Raising a lower bound a few operators at a time: H₅⁻ on a cubic lattice with spacing 1.85 Å

H₅⁻, on the sites (0,1,0), (1,0,0), (1,1,0), (1,2,0), (1,2,1) of a cubic lattice with spacing 1.85 Å. We keep all 6 electrons, in 5 atom-centred combinations of RHF/cc-pVDZ orbitals. They are 1 = s(H1), 2 = s(H2), 3 = s(H3), 4 = s(H4), 5 = s(H5).

Let a_p and b_p remove an up and a down electron from orbital p, and E_pq = a_p†a_q + b_p†b_q. Then H = Σ h_pq E_pq + ½ Σ (pq|rs) (E_pq E_rs − δ_qr E_ps) is defined by these rounded integrals, with h_pq = h_qp and (pq|rs) = (qp|rs) = (rs|pq). Any others are set to zero. That can drop small repulsion integrals. With that and the rounding, this H is only a model of the active space. Energies are in millihartree.
h11 = −1316, h22 = −1222, h33 = −1506, h44 = −1375, h55 = −1252, h12 = −25, h13 = −69, h14 = −13, h15 = −12, h23 = −57, h24 = 7, h25 = 5, h34 = −67, h35 = −13, h45 = −65
(11|11) = 587, (11|22) = 198, (11|33) = 275, (11|44) = 201, (11|55) = 165, (22|22) = 571, (22|33) = 281, (22|44) = 144, (22|55) = 128, (33|33) = 671, (33|44) = 275, (33|55) = 199, (44|44) = 644, (44|55) = 279, (55|55) = 612
(13|13) = 5, (23|23) = 7, (34|34) = 4, (45|45) = 6
(11|12) = 10, (11|13) = −6, (11|14) = −4, (11|15) = 9, (11|23) = −3, (11|24) = −2, (11|34) = 3, (11|35) = −2, (22|12) = 11, (22|13) = −2, (22|23) = −9, (22|24) = 7, (22|34) = −6, (33|12) = 6, (33|13) = −11, (33|14) = 3, (33|15) = 2, (33|23) = −19, (33|34) = −7, (44|13) = 4, (44|14) = −10, (44|15) = 4, (44|23) = −8, (44|24) = 11, (44|25) = −3, (44|34) = −5, (44|35) = 3, (44|45) = −15, (55|13) = 2, (55|14) = −4, (55|15) = 10, (55|23) = −3, (55|24) = 2, (55|25) = −2, (55|34) = 2, (55|45) = −13

E₀ is the lowest energy of this finite-basis H for N↑ = 3 up and N↓ = 3 down electrons. Write u_p = a_p†a_p and d_p = b_p†b_p for the occupations. ⟨H⟩ is linear in the moments, the expectation values of normal-ordered products, which make up the reduced density matrices (RDMs). As H is real, we can take the state to be real, so that a product and its adjoint have the same moment. We also average every state over exchanging up and down, so that ⟨d1⟩ = ⟨u1⟩ and so on. Minimizing ⟨H⟩ over all values of the moments that meet a chosen set of necessary conditions is a semidefinite program, and gives a lower bound (the variational 2-RDM method, or bootstrap).

The N-representability conditions that we impose are:
- Sum rules: ⟨(N↑ − 3)X⟩ = ⟨(N↓ − 3)X⟩ = 0, where X is 1, a_p†a_q or b_p†b_q.
- Box bounds: a product of occupations has a moment between 0 and 1, and any other moment is within ±0.5.
- ⟨A†A⟩ ≥ 0 for each single operator A that is a product of one or two creators or annihilators.
- The square O†O has ⟨O†O⟩ ≥ 0 for every real combination O of the operators in a chosen basis, so that their moment matrix ⟨A†B⟩ is positive semidefinite. It has a block for each way of changing N↑ and N↓, up to exchanging them: a†a (with b†b and 1), a†b, aa, ba, a†a†, a†b†, a and a†. Complete blocks give the P (pair), Q (hole pair) and G (particle–hole) conditions.

This H is small enough to diagonalize, so we do that first. To make a trial state, we take the main kets of the exact lowest state, and optimize and round their amplitudes. This trial state, which we don't normalize, gives an upper bound. In its kets, pq creates the singlet pair a_p†b_q† + a_q†b_p†, and pp creates a_p†b_p†.
ψ = 20|11 23 45⟩ − 20|12 33 45⟩ − 17|15 23 44⟩ + 16|11 22 45⟩ − 16|15 22 44⟩ + 14|13 22 45⟩ + 13|14 23 55⟩ − 13|15 22 34⟩ + 10|13 22 55⟩ + 10|14 22 55⟩ − 10|14 25 33⟩ + 9|11 23 55⟩ − 9|12 33 55⟩ + 7|11 22 55⟩ + 6|11 22 44⟩ + 6|11 23 44⟩ + 6|13 22 44⟩ + 5|11 33 45⟩ − 5|15 22 33⟩ − 5|15 33 44⟩ + 5|22 33 45⟩ − 4|12 33 44⟩ + 4|14 33 55⟩ + 3|11 22 35⟩ + 3|11 25 34⟩ + 3|22 33 55⟩ + 3|22 34 55⟩ − 3|22 35 44⟩ − 3|24 33 55⟩ − 2|11 25 33⟩ + 2|11 33 55⟩ + 2|23 44 55⟩ + 2|25 33 44⟩ + |11 22 34⟩ − |11 24 55⟩
Its energy is U ≈ −4683.315, and its correlation energy, counted from the determinant of its most occupied natural orbitals, is 121. The orbitals hold 1.24, 1.42, 1.04, 1.15 and 1.15 electrons. By the gap we mean U minus the lower bound, and by a gain or loss a rise or fall of the lower bound. We also solve with complete blocks beforehand, and use that bound and E₀ to judge our progress and decide when to stop.

We start with these operators in the basis:
Complete blocks: a†a, a†b, aa
The bound is then −4739.5.

At each step we look for single operators or small groups that would rule out the current minimizer, and shortlist them, mainly by cheap estimates that use ψ. We try each candidate by solving again, and keep the one that raises the bound most per operator. Those that we show or work through are picked afterwards: the winner, and a sample that favours large gains and violations. Choices are made before rounding, and ties or very near ties are broken arbitrarily. Gains, losses and computed bounds follow from the rounded gaps, so a very small gain or loss shows as zero. Moments, matrix entries, weights and other diagnostics are each rounded from unrounded values, so they can disagree in the last digits, or show as zero when small. Numbers are computed in floating point unless they are called proved. Proved bounds are rounded outwards, and the windows between them come from the printed numbers, as do percentages. By the minimizer we mean the optimal moments, taken near their analytic centre if they aren't unique.

The dual solution is a certificate: it writes ⟨H⟩ as the bound plus nonnegative terms, such as weighted squares. A term's slack is its value in ψ, so the slacks add up to the gap and show where the bound, or ψ, falls short. In a tight certificate, an operator's square can therefore have a large weight only if the operator nearly annihilates ψ. A certificate's split into squares isn't unique, so squares that we quote in different places can come from different splits. In tables, O combines the new operators, and perhaps some already in the basis, so that its square has a negative average at the minimizer.

Step 1. The gap is 56.2. We try 14 candidates, and show 7.
Slack in each block or other part of the certificate, leaving out any that rounds to zero: single operators 10, a†a 39, a†b 7.
Terms with most slack, taking at most one from each block: the square of u4 + d4 + 0.67 u5 − 2.17 + … with weight 288 has 16; the square of a5†b5† with weight 164 has 3.9; the square of a2†b2† with weight 251 has 3.8.
The off-diagonal moments that lower the minimizer's energy most, relative to ψ, are ⟨a1†a2⟩ = −0.109 (−0.143 in ψ; coefficient −100 in ⟨H⟩, counting every term with this moment), ⟨a1†a3⟩ = 0.221 (0.210 in ψ; coefficient −276 in ⟨H⟩), ⟨a4†a5⟩ = 0.288 (0.276 in ψ; coefficient −260 in ⟨H⟩) and ⟨d4a4†a5⟩ = 0.20 (0.15 in ψ; coefficient −60 in ⟨H⟩).
add | O | ⟨O†O⟩ | in ψ | gain
a1†a4†, a3†a4†, a4†a5† | a4†a5† − 0.7 a3†a4† − 0.4 a1†a4† | −0.027 | 0.018 | 1.0
a1†b1†, a2†b2† | a1†b1† + a2†b2† | −0.15 | 0.042 | 1.7
a1†b1†, a2†b2†, a4†b4† | a1†b1† + 0.9 a2†b2† + 0.8 a4†b4† | −0.30 | 0.095 | 2.4
a1†b1†, a2†b2†, a5†b5† | a2†b2† + 0.9 a1†b1† + 0.7 a5†b5† | −0.25 | 0.054 | 1.8
a4†b4†, a4†b5† | a4†b4† + 0.3 a4†b5† | −0.024 | 0.021 | 2.2
a4†b5†, a5†b5† | a5†b5† + 0.3 a4†b5† | −0.035 | 0.0026 | 7.4
a5†b4†, a5†b5† | a5†b5† + 0.3 a5†b4† | −0.035 | 0.0026 | 7.4
We keep a4†b5† and a5†b5†. To see why a5†b5† and a4†b5† go together, note that a5†b5†|11 23 44⟩ = −a4†b5†|11 23 45⟩. These kets have amplitudes 6 and 20 in ψ, so they cancel in a5†b5† + 0.3 a4†b5†. Its square averages to 0.0026 in ψ, against 0.024 for a5†b5† alone. The new certificate has a4†b5† in the square of a5†b5† + 0.26 a4†b5†, with weight 315, and its cross terms with a4†b5† supply −164 of the coefficient −260 of ⟨a4†a5⟩ in ⟨H⟩.

Step 2. The gap is 48.8. We try 30 candidates, and show 6.
The minimizer has ⟨u2d2⟩ = 0.321 (0.44 in ψ), ⟨a2†b2†b5a5⟩ = −0.049 (0.00 in ψ; coefficient 0 in ⟨H⟩), ⟨a2†b2†b4a4⟩ = −0.031 (0.01 in ψ; coefficient 0 in ⟨H⟩), ⟨u2⟩ = 0.660, ⟨u4⟩ = 0.61, ⟨u5⟩ = 0.586, ⟨u4d4⟩ = 0.23, ⟨u5d5⟩ = 0.19 and ⟨a4†b4†b5a5⟩ = 0.00. For O = a2†b2† + 0.7 a5†b5† + 0.5 a4†b4†,
⟨O†O⟩ = [1 − 2⟨u2⟩ + ⟨u2d2⟩] + 0.49[1 − 2⟨u5⟩ + ⟨u5d5⟩] + 0.25[1 − 2⟨u4⟩ + ⟨u4d4⟩] + 1.4⟨a2†b2†b5a5⟩ + ⟨a2†b2†b4a4⟩ + 0.7⟨a4†b4†b5a5⟩ = 0.001 + 0.009 + 0.003 − 0.069 − 0.031 + 0.000 = −0.087, against 0.078 in ψ.
Adding a2†b2† and a4†b4† gains 4.2, and separately they gain 0.2 and 4.0.
Other candidates:
add | O | ⟨O†O⟩ | in ψ | gain
a1†b1† | a1†b1† + 0.7 a5†b5† | −0.026 | 0.031 | 0.1
a1†b1†, a2†b2† | a1†b1† + a2†b2† | −0.14 | 0.042 | 1.0
a1†b1†, a4†b4† | a1†b1† + 0.9 a4†b4† | −0.073 | 0.076 | 4.4
a2†b2† | a2†b2† + 0.8 a5†b5† | −0.068 | 0.030 | 0.2
a4†b4† | a4†b4† + 0.4 a4†b5† | −0.032 | 0.015 | 4.0
We keep a4†b4†, which puts a pair into s(H4). Note that a4†b4†|11 23 55⟩ = −a4†b5†|11 23 45⟩. These kets have amplitudes 9 and 20 in ψ, so they cancel in a4†b4† + 0.45 a4†b5†. Its square averages to 0.014 in ψ, against 0.074 for a4†b4† alone. The new certificate has a4†b4† in the square of a4†b4† + 0.44 a4†b5† + 0.13 a5†b5†, with weight 183, and its cross terms with a4†b4† supply −163 of the coefficient −260 of ⟨a4†a5⟩ in ⟨H⟩.

Step 3. The gap is 44.8. We try 29 candidates, and show 7.
The minimizer has ⟨u5⟩ = 0.593 (0.574 in ψ). For A = a5†b5†, B = a4†b4† and C = a5†b1†,
⟨A†A⟩ = 1 − 2⟨u5⟩ + ⟨u5d5⟩ = 0.0179
⟨A†B⟩ = ⟨a4†b4†b5a5⟩ = 0.0275, ⟨B†B⟩ = 1 − 2⟨u4⟩ + ⟨u4d4⟩ = 0.042
⟨A†C⟩ = −⟨a1†a5⟩ + ⟨d5a1†a5⟩ = 0.057, ⟨B†C⟩ = ⟨a1†b5†b4a4⟩ = 0.049, ⟨C†C⟩ = 1 − ⟨u1⟩ − ⟨u5⟩ + ⟨u1d5⟩ = 0.26
So O = A − 0.5B − 0.1C has ⟨O†O⟩ = −0.0030, against 0.0037 in ψ.
Adding a5†b1† gains 0.3.
Other candidates:
add | O | ⟨O†O⟩ | in ψ | gain
a1†b1† | a1†b1† + 0.6 a4†b4† | −0.034 | 0.042 | 0.4
a1†b1†, a2†b2† | a1†b1† + a2†b2† | −0.11 | 0.042 | 1.0
a2†b2† | a2†b2† + 0.7 a5†b5† | −0.033 | 0.027 | 0.2
a3†b5† | a5†b5† − 0.8 a4†b4† + 0.2 a3†b5† | −0.0042 | 0.011 | 0.4
a4†b3† | a4†b4† + 0.4 a4†b5† + 0.3 a4†b3† | −0.016 | 0.0063 | 2.7
a5†b3† | a4†b4† + 0.4 a4†b5† − 0.3 a5†b3† | −0.012 | 0.013 | 1.5
We keep a4†b3†, which puts a pair into s(H3) and s(H4). The new certificate has a4†b3† in the square of a4†b4† + 0.4 a4†b5† + 0.18 a4†b3† + …, with weight 270, and its cross terms with a4†b3† supply −99 of the coefficient −268 of ⟨a3†a4⟩ in ⟨H⟩.

Step 4. The gap is 42.1. We try 28 candidates, and show 8.
Off the diagonal, the energy is lowered most by ⟨a1†a2⟩ = −0.11 (−0.14 in ψ; coefficient −100 in ⟨H⟩), ⟨d4a4†a5⟩ = 0.182 (0.147 in ψ; coefficient −60 in ⟨H⟩), ⟨d3a2†a3⟩ = 0.183 (0.159 in ψ; coefficient −76 in ⟨H⟩) and ⟨a4†a5⟩ = 0.282 (0.276 in ψ; coefficient −260 in ⟨H⟩).
The minimizer has ⟨a1†b1†b2a2⟩ = −0.05 (0.01 in ψ; coefficient 0 in ⟨H⟩) and ⟨u2d2⟩ = 0.34 (0.44 in ψ). For A = a2†b2†, B = a1†b1† and C = a2†b3†,
⟨A†A⟩ = 1 − 2⟨u2⟩ + ⟨u2d2⟩ = 0
⟨A†B⟩ = ⟨a1†b1†b2a2⟩ = −0.052, ⟨B†B⟩ = 1 − 2⟨u1⟩ + ⟨u1d1⟩ = 0
⟨A†C⟩ = −⟨a2†a3⟩ + ⟨d2a2†a3⟩ = −0.07, ⟨B†C⟩ = ⟨a1†b1†b3a2⟩ = −0.02, ⟨C†C⟩ = 1 − ⟨u2⟩ − ⟨u3⟩ + ⟨u2d3⟩ = 0.21
So O = A + 0.9B + 0.3C has ⟨O†O⟩ = −0.13, against 0.011 in ψ.
Adding a1†b1†, a2†b2† and a2†b3† gains 5.3, and separately they gain 0.3, 1.7 and 0.0.
Other candidates:
add | O | ⟨O†O⟩ | in ψ | gain
a1†a3†, a2†a3†, a3†a4† | a2†a3† + 0.7 a1†a3† − 0.5 a3†a4† | −0.022 | 0.016 | 0.9
a1†b1†, a1†b3†, a2†b2† | a1†b1† + 0.9 a2†b2† + 0.3 a1†b3† | −0.13 | 0.016 | 6.3
a1†b1†, a2†b2† | a1†b1† + a2†b2† | −0.10 | 0.042 | 2.2
a1†b1†, a3†b2†, a3†b3† | a1†b1† + 0.9 a3†b3† + 0.6 a3†b2† | −0.093 | 0.032 | 1.4
a2†b2† | a2†b2† + 0.7 a5†b5† | −0.033 | 0.027 | 1.7
a3†b5† | a5†b5† + 0.3 a4†b5† + 0.1 a3†b5† | −0.0021 | 0.0021 | 0.4
a5†b3† | a4†b4† + 0.4 a4†b5† − 0.3 a5†b3† | −0.0037 | 0.013 | 0.4
We keep a1†b1†, a1†b3† and a2†b2†.

Step 5. The gap is 35.8. We try 25 candidates, and show 12.
Terms with most slack: the square of u5 + d5 + 0.96 u4 − 2.2 + … with weight 127 has 12.
(a) The minimizer has ⟨u2d2⟩ = 0.34 (0.44 in ψ). For A = a2†b2† and B = a3†b2†,
⟨A†A⟩ = 1 − 2⟨u2⟩ + ⟨u2d2⟩ = 0.005
⟨A†B⟩ = −⟨a2†a3⟩ + ⟨d2a2†a3⟩ = −0.069, ⟨B†B⟩ = 1 − ⟨u2⟩ − ⟨u3⟩ + ⟨u2d3⟩ = 0.21
So O = A + 0.3B has ⟨O†O⟩ = −0.018, against 0.0006 in ψ.
Adding a3†b2† gains 2.5.
(b) The minimizer has ⟨u2d2⟩ = 0.34 (0.44 in ψ). For A = a2†b2† and B = a2†b3†,
⟨A†A⟩ = 1 − 2⟨u2⟩ + ⟨u2d2⟩ = 0.005
⟨A†B⟩ = −⟨a2†a3⟩ + ⟨d2a2†a3⟩ = −0.069, ⟨B†B⟩ = 1 − ⟨u2⟩ − ⟨u3⟩ + ⟨u2d3⟩ = 0.21
So O = A + 0.3B has ⟨O†O⟩ = −0.018, against 0.0006 in ψ.
Adding a2†b3† gains 2.4.
(c) The minimizer has ⟨u5⟩ = 0.604 (0.574 in ψ) and ⟨u2d2⟩ = 0.34 (0.44 in ψ). For A = a5†b5†, B = a2†b2†, C = a4†b5† and D = a3†b4†,
⟨A†A⟩ = 1 − 2⟨u5⟩ + ⟨u5d5⟩ = 0.0173
⟨A†B⟩ = ⟨a2†b2†b5a5⟩ = −0.0010, ⟨B†B⟩ = 1 − 2⟨u2⟩ + ⟨u2d2⟩ = 0.0047
⟨A†C⟩ = −⟨a4†a5⟩ + ⟨d5a4†a5⟩ = −0.0638, ⟨B†C⟩ = ⟨a2†b2†b5a4⟩ = 0.0027, ⟨C†C⟩ = 1 − ⟨u4⟩ − ⟨u5⟩ + ⟨u4d5⟩ = 0.236
⟨A†D⟩ = ⟨a3†b4†b5a5⟩ = −0.0002, ⟨B†D⟩ = ⟨a2†b2†b4a3⟩ = −0.026, ⟨C†D⟩ = ⟨a3†b4†b5a4⟩ = 0.075, ⟨D†D⟩ = 1 − ⟨u3⟩ − ⟨u4⟩ + ⟨u3d4⟩ = 0.216
So O = A − 0.6B + 0.3C − 0.2D has ⟨O†O⟩ = −0.0043, against 0.0063 in ψ.
Adding a3†b4† gains 1.0.
Gains from other candidates: a1†a3†, a2†a3† and a3†a4† → 0.8; a1†b4† → 1.7; a1†b4†, a2†b3† and a3†b3† → 7.3; a2†b1† → 0.4; a2†b3†, a3†b3† and a4†b1† → 6.2; a2†b5† → 0.2; a3†b1† → 0.8; a3†b3† → 0.5; a5†b4† → 1.4.
We keep a3†b2†, which puts a pair into s(H2) and s(H3). Note that a2†b2†|11 33 45⟩ = −a3†b2†|11 23 45⟩. These kets have amplitudes 5 and 20 in ψ, so they cancel in a2†b2† + 0.25 a3†b2†. Its square averages to 0.00061 in ψ, against 0.015 for a2†b2† alone. The new certificate has a3†b2† in the square of a2†b2† − 0.32 a1†b1† + 0.18 a3†b2† + 0.06 a4†b3† + …, with weight 302, and its cross terms with a3†b2† supply −110 of the coefficient −228 of ⟨a2†a3⟩ in ⟨H⟩.

Step 6. The gap is 33.3. We try 23 candidates, and show 10.
Slack by part: a†a 24.3, a†b 4.5, a†b† 4.5.
The minimizer has ⟨u2d2⟩ = 0.36 (0.44 in ψ). For A = a2†b2†, B = a3†b2†, C = a1†b2† and D = a1†b3†,
⟨A†A⟩ = 1 − 2⟨u2⟩ + ⟨u2d2⟩ = 0.0087
⟨A†B⟩ = −⟨a2†a3⟩ + ⟨d2a2†a3⟩ = −0.0409, ⟨B†B⟩ = 1 − ⟨u2⟩ − ⟨u3⟩ + ⟨u2d3⟩ = 0.203
⟨A†C⟩ = −⟨a1†a2⟩ + ⟨d2a1†a2⟩ = 0.0082, ⟨B†C⟩ = −⟨a1†a3⟩ + ⟨d2a1†a3⟩ = −0.097, ⟨C†C⟩ = 1 − ⟨u1⟩ − ⟨u2⟩ + ⟨u1d2⟩ = 0.155
⟨A†D⟩ = ⟨a1†b3†b2a2⟩ = −0.0191, ⟨B†D⟩ = ⟨a1†b3†b2a3⟩ = 0.122, ⟨C†D⟩ = −⟨a2†a3⟩ + ⟨d1a2†a3⟩ = −0.165, ⟨D†D⟩ = 1 − ⟨u1⟩ − ⟨u3⟩ + ⟨u1d3⟩ = 0.23
So O = A + 0.24B + 0.2C + 0.1D has ⟨O†O⟩ = −0.0013, against 0.0020 in ψ.
Adding a1†b2† gains 0.1.
Other candidates:
add | O | ⟨O†O⟩ | in ψ | gain
a1†b4† | a1†b1† + 0.6 a5†b5† + 0.4 a1†b4† + 0.3 a1†b3† | −0.021 | 0.0069 | 2.0
a1†b5† | a1†b1† + 0.7 a5†b5† − 0.3 a1†b5† | −0.0089 | 0.016 | 1.3
a2†b1† | a1†b1† + 0.2 a1†b3† − 0.1 a2†b1† − 0.1 a3†b2† | −0.0022 | 0.0040 | 0.4
a2†b3† | a1†b1† − 0.4 a3†b2† + 0.3 a1†b3† + 0.3 a2†b3† | −0.0030 | 0.0068 | 0.8
a2†b4† | a1†b1† + 0.2 a1†b3† + 0.2 a2†b4† | −0.0066 | 0.0060 | 0.4
a3†b1† | a1†b1† + 0.2 a3†b1† − 0.1 a4†b3† | −0.0028 | 0.0042 | 0.9
a3†b3† | a3†b3† + 0.8 a2†b2† + 0.8 a3†b2† | −0.046 | 0.018 | 2.2
a5†b1† | a1†b1† + 0.7 a5†b5† − 0.3 a5†b1† | −0.0089 | 0.016 | 0.6
a5†b2† | a1†b1† + 0.6 a4†b4† + 0.2 a1†b3† + 0.2 a4†b5† + 0.2 a5†b2† | −0.0029 | 0.011 | 0.1
We keep a3†b3†, which puts a pair into s(H3). The operator a3†b3† + 1.3 a3†b2† puts an electron into the bonding combination of s(H3) and s(H2), φ3 + 1.3φ2 (where φ_p is orbital p), which already holds 0.95 down electrons. So its square averages to only 0.038 in ψ, against 0.15 for a3†b3† alone. The new certificate has a3†b3† in the square of a3†b3† + 0.61 a3†b2† + 0.49 a2†b2† + 0.19 a4†b3† + …, with weight 100, and its cross terms with a3†b3† supply −122 of the coefficient −228 of ⟨a2†a3⟩ in ⟨H⟩.

Step 7. The gap is 31.1. We try 23 candidates, and show 7.
Off the diagonal, the energy is lowered most by ⟨a1†a2⟩ = −0.09 (−0.14 in ψ; coefficient −100 in ⟨H⟩), ⟨d4a4†a5⟩ = 0.18 (0.15 in ψ; coefficient −60 in ⟨H⟩), ⟨a1†a3⟩ = 0.215 (0.210 in ψ; coefficient −276 in ⟨H⟩) and ⟨a3†a5⟩ = 0.015 (−0.007 in ψ; coefficient −52 in ⟨H⟩).
add | O | ⟨O†O⟩ | in ψ | gain
a1†b2† | a1†b1† − 0.6 a1†b2† + 0.5 a3†b3† + 0.2 a4†b3† | −0.0056 | 0.020 | 0.2
a2†b3† | a3†b3† + 0.5 a2†b3† + 0.3 a1†b3† + 0.2 a4†b3† | −0.0093 | 0.0058 | 1.7
a1†b4† | a1†b1† + 0.6 a5†b5† + 0.4 a1†b4† + 0.3 a1†b3† | −0.016 | 0.0069 | 1.7
a2†b1† | a1†b1† − 0.3 a2†b1† + 0.3 a3†b3† + 0.2 a1†b3† | −0.010 | 0.0079 | 1.6
a3†b1† | a3†b3† + 0.7 a1†b1† + 0.6 a3†b2† + 0.3 a3†b1† | −0.013 | 0.014 | 1.6
a4†b1† | a5†b5† + 0.9 a4†b4† + 0.5 a4†b5† + 0.4 a4†b1† + 0.3 a4†b3† | −0.0085 | 0.0091 | 0.6
a5†b4† | a5†b5† + 0.6 a4†b4† + 0.3 a4†b5† + 0.3 a5†b4† | −0.0074 | 0.0041 | 1.4
We keep a2†b3†, which puts a pair into s(H2) and s(H3). Note that a3†b3†|11 22 45⟩ = −a2†b3†|11 23 45⟩. These kets have amplitudes 16 and 20 in ψ, so they cancel in a3†b3† + 0.8 a2†b3†. Its square averages to 0.0027 in ψ, against 0.15 for a3†b3† alone. The new certificate has a2†b3† in the square of a3†b3† + 0.72 a2†b2† + 0.61 a1†b1† + 0.61 a2†b3† + 0.36 a1†b3† + …, with weight 117, and its cross terms with a2†b3† supply −52 of the coefficient −100 of ⟨a1†a2⟩ in ⟨H⟩.

Step 8. The gap is 29.39. We try 21 candidates.
As a check, we then solve for each operator not yet in block a†b†, with these gains: a1†b2† → 0.43; a1†b4† → 1.41; a1†b5† → 1.17; a2†b1† → 0.85; a2†b4† → 0.29; a2†b5† → 0.26; a3†b1† → 0.82; a3†b4† → 0.92; a3†b5† → 0.65; a4†b1† → 0.51; a4†b2† → 0.58; a5†b1† → 0.50; a5†b2† → 0.17; a5†b3† → 0.41; a5†b4† → 1.25.
The best of these is also the best of our candidates. We keep a1†b4†, which puts a pair into s(H1) and s(H4).

Step 9. The gap is 27.98. We try 20 candidates, and show 7.
(a) The minimizer has ⟨u1d1⟩ = 0.21 (0.26 in ψ) and ⟨u2d2⟩ = 0.38 (0.44 in ψ). For A = a1†b1†, B = a2†b2† and C = a1†b2†,
⟨A†A⟩ = 1 − 2⟨u1⟩ + ⟨u1d1⟩ = 0.0083
⟨A†B⟩ = ⟨a1†b1†b2a2⟩ = 0.0001, ⟨B†B⟩ = 1 − 2⟨u2⟩ + ⟨u2d2⟩ = 0.0094
⟨A†C⟩ = −⟨a1†a2⟩ + ⟨d1a1†a2⟩ = 0.0300, ⟨B†C⟩ = −⟨a1†a2⟩ + ⟨d2a1†a2⟩ = 0.0233, ⟨C†C⟩ = 1 − ⟨u1⟩ − ⟨u2⟩ + ⟨u1d2⟩ = 0.139
So O = A + 0.7B − 0.3C has ⟨O†O⟩ = −0.0022, against 0.013 in ψ.
Adding a1†b2† gains 0.28.
(b) The minimizer has ⟨u5⟩ = 0.597 (0.574 in ψ). For A = a5†b5†, B = a4†b4†, C = a5†b4† and D = a4†b5†,
⟨A†A⟩ = 1 − 2⟨u5⟩ + ⟨u5d5⟩ = 0.0171
⟨A†B⟩ = ⟨a4†b4†b5a5⟩ = 0.0250, ⟨B†B⟩ = 1 − 2⟨u4⟩ + ⟨u4d4⟩ = 0.044
⟨A†C⟩ = −⟨a4†a5⟩ + ⟨d5a4†a5⟩ = −0.0628, ⟨B†C⟩ = −⟨a4†a5⟩ + ⟨d4a4†a5⟩ = −0.093, ⟨C†C⟩ = 1 − ⟨u4⟩ − ⟨u5⟩ + ⟨u4d5⟩ = 0.239
⟨A†D⟩ = −⟨a4†a5⟩ + ⟨d5a4†a5⟩ = −0.0628, ⟨B†D⟩ = −⟨a4†a5⟩ + ⟨d4a4†a5⟩ = −0.093, ⟨C†D⟩ = ⟨a4†b5†b4a5⟩ = 0.178, ⟨D†D⟩ = 1 − ⟨u4⟩ − ⟨u5⟩ + ⟨u4d5⟩ = 0.239
So O = A + 0.4B + 0.25C + 0.2D has ⟨O†O⟩ = −0.0036, against 0.0029 in ψ.
Adding a5†b4† gains 0.88.
Gains from other candidates: a1†b5† → 0.26; a2†b1† → 0.35; a4†b1† → 0.27; a5†b1† → 0.13; a5†b2† → 0.14.
We keep a5†b4†, which puts a pair into s(H4) and s(H5). Note that a4†b4†|11 23 55⟩ = −a5†b4†|11 23 45⟩. These kets have amplitudes 9 and 20 in ψ, so they cancel in a4†b4† + 0.45 a5†b4†. Its square averages to 0.014 in ψ, against 0.074 for a4†b4† alone. The new certificate has a5†b4† in the square of a5†b5† + 0.65 a4†b4† − 0.38 a3†b3† + 0.25 a5†b4† + …, with weight 180, and its cross terms with a5†b4† supply −151 of the coefficient −260 of ⟨a4†a5⟩ in ⟨H⟩.

With 12 operators added, the bound is −4710.42 and the gap is 27.10. We stop here, after trying two more steps and undoing them, because they gain little per operator. The first one's best candidate, a3†b4†, would gain only 0.34. Adding many operators at once and pruning them gives no better small group.

Gains from completing one block: ba → 3.38; a†a† → 1.23; a†b† → 2.63.
Completing every block, which gives all of P, Q and G, would leave a gap of 18.87. Adding the T1 and T2 conditions as well, ⟨O†O + OO†⟩ ≥ 0 for every cubic O, would leave 2.854.

To see which of the first 8 choices still matter, we take each out of the final basis in turn:
operators | gain when added | loss if removed now
a4†b5†, a5†b5† | 7.4 | 10.8
a4†b4† | 4.0 | 6.5
a4†b3† | 2.7 | 2.40
a1†b1†, a1†b3†, a2†b2† | 6.3 | 12.7
a3†b2† | 2.5 | 0.56
a3†b3† | 2.2 | 2.9
a2†b3† | 1.7 | 1.21
a1†b4† | 1.41 | 1.04

The sum-of-squares certificate for the conditions that we chose, rounded to rational numbers and verified in exact arithmetic, proves E₀ ≥ −4710.42. These are some of its main squares:
weight | operator | slack
260 | a4†b4† + 0.31 a4†b5† + 0.16 a4†b3† + 0.1 a5†b4† + … | 1.1
210 | u4 + 0.82 d4 + 0.71 u5 − 2.41 + … | 6.7
145 | a3†b3† + 0.37 a2†b3† + 0.24 a1†b3† + 0.19 a4†b3† + … | 0.8
115 | d3 + 0.87 u3 − 0.32 b3†b2 − 1.05 + … | 3.9
99 | d5 + 0.58 u5 + 0.52 d4 − 1.55 + … | 3.0
81 | u1 + 0.84 d1 − 0.38 b1†b3 − 1.18 + … | 2.8
The operator a3†b3† + 1.3 a2†b3† puts an electron into the bonding combination of s(H3) and s(H2), φ3 + 1.3φ2, which already holds 0.95 up electrons. So its square averages to only 0.038 in ψ, against 0.15 for a3†b3† alone.

With the trial state, we have proved −4710.42 ≤ E₀ ≤ −4683.31, a window of 27.11, or 22% of ψ's correlation energy. Our earlier diagonalization gave E₀ ≈ −4686.05, so the lower bound is off by 24.37 and the upper by 2.74.